Closed-form bounds for a benzenoid C₂₆H₁₄ non-Kekulé diradical of seven rings in the Hubbard model

The molecule is C₂₆H₁₄, with the SMILES [CH]1C2=C3C(=CC4=CC=CC5=C4C3=C3C(=CC=CC3=C5)[CH]2)C2=CC=CC=C12. Its 26 carbons, numbered in that order, have one π orbital each, and the 32 bonds are 1–2–…–19, 21–22–23–24–25–26, 1–26, 2–20, 3–12, 4–21, 6–11, 10–19, 13–18, 14–20 and 21–26. The Hamiltonian is H = −t Σ hᵢⱼ + U Σ nᵢ↑nᵢ↓, where hᵢⱼ = Σσ (c†ᵢσ cⱼσ + h.c.) hops along a bond. Here t = 1 and U = 2, so energies are in units of t.

We bracket E₀, the lowest energy of this finite lattice model with 26 π electrons, from the bond graph and its spectrum. Working figures are rounded, while bounds come from interval arithmetic.

Bounds are rounded outwards (lower ones down, upper ones up), and working figures to the nearest. Gaps and percentages come from the printed bounds.

The graph is bipartite, with the 14 atoms 1, 3, 5, 7, 9, 11, 13, 15, 17, 19, 20, 21, 23 and 25 on one sublattice and 12 on the other, so by Lieb's theorem the ground state has spin 1. Its adjacency matrix A has two zero eigenvalues, and the others are ±x, where y = x² solves y¹² − 32y¹¹ + 446y¹⁰ − … + 3989 = 0. So x = 2.6532, 2.3062, 2.1503, 1.8744, 1.5855, 1.5356, 1.3870, 1.1848, 1 (twice), 0.8834 and 0.7246. Dropping the repulsion gives E₀ ≥ −2Σx ≥ −36.570.

Langer and Mattis's bound splits H − 13 by spin, into two copies of Tσ + 0.5Σsᵢ(nᵢσ − ½), where Tσ is one spin's hopping and sᵢ = 2nᵢ,−σ − 1 = ±1 is conserved. With s the diagonal matrix of those signs, each is at least −½tr√(A² + 0.25 − 0.5(As + sA)). Changing sign on one sublattice reverses only the last term, so by concavity it can be dropped:
E₀ ≥ 13 − tr√(A² + 0.25) ≈ 13 − 2(2.6999 + 2.3598 + 2.2077 + 1.9399 + 1.6625 + 1.6150 + 1.4744 + 1.2860 + 2×1.1180 + 1.0151 + 0.8804) − 2×0.5 = −26.7534, and the certified bound is E₀ ≥ −26.754.

Counting closed walks avoids the eigenvalues. From tr A² = 64, Jensen's inequality gives E₀ ≥ 13 − 26√(32/13 + 0.25) ≥ −29.814. The graph has 32 bonds, 50 two-bond paths, 79 three-bond paths, 12 three-armed stars and seven 6-cycles, so tr A⁴ = 2×32 + 4×50 = 264 and tr A⁶ = 2×32 + 12×50 + 6×79 + 12×12 + 12×7 = 1366. The Gauss rule with these moments of y = x² has nodes at the roots of 692y² − 4655y + 4432, 1.148 and 5.579, with weights 18.292 and 7.708. It can only overestimate √(y + 0.25), whose fourth derivative is negative, so E₀ ≥ −27.238, which recovers 84% of the 3.060 that Jensen lost.

For upper bounds, let the two spins fill the negative levels of −A with opposite staggered potentials ±Δ. At Δ = 0.2, with ω = √(x² + Δ²), each eigenvalue ±x contributes −x²/ω to the hopping energy and Δ/ω to the total staggered moment.

x | eigenvalues | ω | x²/ω | Δ/ω
2.6532 | 2 | 2.6607 | 2.6457 | 0.0752
2.3062 | 2 | 2.3149 | 2.2975 | 0.0864
2.1503 | 2 | 2.1596 | 2.1410 | 0.0926
1.8744 | 2 | 1.8850 | 1.8639 | 0.1061
1.5855 | 2 | 1.5981 | 1.5730 | 0.1251
1.5356 | 2 | 1.5486 | 1.5227 | 0.1291
1.3870 | 2 | 1.4013 | 1.3728 | 0.1427
1.1848 | 2 | 1.2016 | 1.1682 | 0.1664
1.0000 | 4 | 1.0198 | 0.9806 | 0.1961
0.8834 | 2 | 0.9058 | 0.8616 | 0.2208
0.7246 | 2 | 0.7517 | 0.6985 | 0.2661
0.0000 | 2 | 0.2000 | 0.0000 | 1.0000

The hopping energy is −36.2122, and the moment per atom is m = 0.21559. Each atom's double occupancy is (1 − mᵢ²)/4, and uneven moments only lower the total, so this spin-density wave's repulsion is at most 13(1 − m²) ≈ 12.3958, and E₀ ≤ −23.816. A self-consistent unrestricted determinant reaches −23.913, with |n↑ − n↓| = 0.43 (1), 0.42 (20), 0.41 (19), 0.34 (5), 0.33 (9, 15, 17), 0.32 (7), 0.21 (16, 25), 0.20 (8), 0.18 (13, 23), 0.17 (2, 3), 0.16 (4, 10, 14, 18, 21, 22), 0.15 (6, 11, 24), 0.14 (12) and 0.13 (26) on the atoms in brackets.

A product of singlets puts the six-electron ground state on the hexagons {2, 3, 12, 13, 14, 20}, {6, 7, 8, 9, 10, 11} and {21, 22, 23, 24, 25, 26} (at most −5.4094 each) and the two-electron one on 4–5, 16–17 and 18–19 (1 − √5 = −1.2361 each), and leaves one electron on each of atoms 1 and 15. The other 11 bonds average to zero, so E₀ ≤ −19.936.

With the unrestricted determinant, −26.754 ≤ E₀ ≤ −23.913, a gap of 12% of that state's binding energy from separate atoms. The ground state is also a trial state at any other U′, with energy E₀ + (U′ − 2)D, where D = Σ⟨nᵢ↑nᵢ↓⟩. Langer and Mattis's bound is −36.570 at U′ = 0 and −17.135 at U′ = 5.5, so (−17.135 + 23.913)/3.5 ≤ D ≤ (−23.913 + 36.570)/2. The mean double occupancy D/26 therefore lies between 0.074 and 0.244.